A moment bootstrap for the Hubbard model on the decorated honeycomb lattice at n = 2/5

Spin-½ electrons move on an infinite two-dimensional lattice with sites A, B, C, D and E in each cell. Each cell's bonds, with the far end's cell offset in brackets, are A–C, B–C, B–D, B–E, D–A(1,0), E–A(0,1). Coordination numbers are 3 for A and B, and 2 for C, D and E.

  H = −Σ_bonds t T_ij + Σ_sites U d_i,

with T_ij = Σ_σ (c†_iσ c_jσ + h.c.), n_i = n_i↑ + n_i↓ and d_i = n_i↑ n_i↓. Here t = 1 and U = 6. There are n = 2/5 electrons per site, or 2 per cell, and e is the ground-state energy per site. Which families of operators raise the lower bound on e most?

Bounds on e are rounded outwards (lower ones down, upper ones up). Gaps and percentages come from the rounded bounds.

For any operators O_a, the matrix ⟨O_a† O_b⟩ is positive semidefinite. The expectation values (moments) of a ground state averaged over the symmetries of H obey this. So the least energy of all symmetric moments that do, and that have the given density, is a lower bound, which a sum of squares certifies. Sites are named by position, so B10 is site B of cell (1,0). The equations of motion
  [c↑(A11), H] = −[c↑(D01) + c↑(E10) + c↑(C11)] + 6 n↓(A11) c↑(A11),
  [c↑(C00), H] = −[c↑(A00) + c↑(B00)] + 6 n↓(C00) c↑(C00)
suggest which O to try.

Positive density matrices on single bonds, kept throughout, give e ≥ −0.9798. At that optimum the amplitudes g = ⟨c†_i↑ c_j↑⟩ around site A have Σg² = 3 × 0.204² ≈ 0.125, within Pauli's limit ⟨n↑⟩(1 − ⟨n↑⟩) = 0.250 × 0.750 ≈ 0.188. Operators are taken from windows: those of radius 0 to 3, counted in bonds, around the sites A00 C00 hold 2, 5, 9 and 15 sites. Taking as O every c_i and c†_i in the largest window gives −0.8702. That optimum has Σg² = 3 × 0.1813² ≈ 0.099. The site is empty, spin up, spin down or doubly occupied with probabilities 0.500, 0.250, 0.250 and 0, for which Cauchy–Schwarz allows 0.250(√0.500 + √0)² ≈ 0.125. Adding b_iσ = (2n_i,−σ − 1)c_iσ gives −0.8249. With windows of radius 0, 1, 2 and 3 this bound is −0.9798, −0.8902, −0.8361 and −0.8249.

Upper bounds come from trial states. Uncorrelated sites, filled at random so as to minimize just the on-site terms, have energy 0. A Hartree–Fock state in a doubled cell (local spins up to 0.25, hardly any net spin) gives e ≤ −0.6555. Separate strips holding 17/18 of the bonds, in matrix-product states of bond dimension 120, give e ≤ −0.7019. A gap is the distance from a lower bound to −0.7019, relative to the energy 0.7019 gained over the uncorrelated sites.

Each round now tries every remaining family and keeps the best. One-site operators fill the window of radius 3, and the others that of radius 2, which has 8 bonds. Here a pair i, j is a bond; a triple i, j, k is any three connected sites; l is two bonds from i; ñ_i = n_i − 1; S is the spin. Adjoints and all spin components are included. The 4-site ρ is the density matrix of the sites B00 C00 D00 E00. A ground state also has ⟨[H, O]⟩ = 0, which is tried for number-conserving O of low degree whose equation needs no new moments. Trials above a size limit were skipped. Each entry is the rise of the rounded lower bound, in percent of the distance 0.1230 from −0.8249 to the upper bound, and 0 stands for anything under 0.05.
family | new moments at first | round 1 | round 2 | round 3 | round 4 | round 5
{n_i, n_i², S_i, c†_i c_j} | 152 | 11.5 | 0.2 | 0.3 | 0 | 0
{c_i c_i, c_i c_j} | 49 | 0 | 0 | 0 | 0 | 0.1
ñ_i c_j | 97 | 25.4 | 2.5 | 2.5 | kept | kept
S_i c_j | 118 | 41.3 | kept | kept | kept | kept
c†_i c_j c_j | 97 | 0.6 | 2.4 | 1.7 | 0.8 | kept
S_i S_j | 22 | 0 | 0 | 0 | 0 | 0
{c†_i b_j, b†_i b_j} | 202 | 18.6 | 0.1 | 0.1 | 0 | not tried
ñ_i b_j | 97 | 21.4 | 1.4 | 1.7 | 0.4 | not tried
c†_i c_j c_k | 564 | 23.2 | 6.6 | kept | kept | kept
ñ_i ñ_j c_k | 293 | 0 | 0 | 1.5 | not tried | not tried
S_i c_l | 150 | 8.6 | 4.2 | 1.8 | not tried | not tried
S_i S_l | 31 | 0 | 0 | 0 | 0 | 0
4-site ρ | 195 | 27.6 | 2.9 | 1.5 | 0.4 | not tried
⟨[H, O]⟩ = 0 | 0 | 0.7 | 0.1 | 0.2 | 0.2 | 0.7
Once S_i c_j is in, the gain from c†_i c_j c_j grows from 0.6% to 2.4%. Once c†_i c_j c_k is in, the gain from ñ_i ñ_j c_k grows from 0% to 1.5%. Most of what 4-site ρ offered in round 1 is also supplied by S_i c_j. Most of what ñ_i c_j offered in round 1 is also supplied by S_i c_j.

In the ladder each row adds to those above it. The last columns are some uncertified means at one optimum. Sums and limits use their unrounded values.
added | moments | largest matrix | seconds for this solve alone | lower bound | gap | d_i on A and B | d_i on C, D and E | T_ij | S_i·S_j | Σg² | its Cauchy–Schwarz limit
bonds only | 14 | 4 | <0.1 | −0.9798 | 40% | 0.000 | 0.000 | 0.817 | 0.000 | 0.125 | 0.125
c_i | 30 | 15 | <0.1 | −0.8702 | 24% | 0.000 | 0.000 | 0.725 | −0.008 | 0.099 | 0.125
b_i | 69 | 30 | <0.1 | −0.8249 | 18% | 0.0003 | 0.0005 | 0.689 | −0.048 | 0.089 | 0.131
S_i c_j | 187 | 46 | 0.1 | −0.7741 | 10% | 0.008 | 0.003 | 0.671 | −0.027 | 0.084 | 0.155
c†_i c_j c_k | 938 | 100 | 3 | −0.7660 | 9.1% | 0.010 | 0.004 | 0.670 | −0.039 | 0.084 | 0.157
ñ_i c_j | 1174 | 116 | 4 | −0.7629 | 8.7% | 0.010 | 0.004 | 0.669 | −0.039 | 0.084 | 0.158
c†_i c_j c_j | 1446 | 132 | 6 | −0.7619 | 8.5% | 0.010 | 0.004 | 0.669 | −0.040 | 0.084 | 0.158
⟨[H, O]⟩ = 0 | 1446 | 132 | 5 | −0.7611 | 8.4% | 0.011 | 0.005 | 0.672 | −0.042 | 0.085 | 0.159

From the bound −0.7611 after round 5, leaving out c_i costs 0.0121; c†_i c_j c_k costs 0.0078; S_i c_j costs 0.0044; ñ_i c_j costs 0.0026; b_i costs 0.0025; c†_i c_j c_j costs 0.0015; ⟨[H, O]⟩ = 0 costs 0.0008.

The gap 0.0592 of the best bound splits among the terms of H by the difference of their uncertified means:
term | coefficient per site | mean in the bound | in the best trial state | part of the gap
d_i on A and B | 2.4 | 0.01122 | 0.01124 | 0.00005
d_i on C, D and E | 3.6 | 0.0050 | 0.0055 | 0.002
T_ij | −1.2 | 0.6716 | 0.6238 | 0.057

Result: −0.7611 ≤ e ≤ −0.7019, a gap of 8.4%. The best mean-field energy found, −0.6555, is too high by 0.0464 to 0.1056.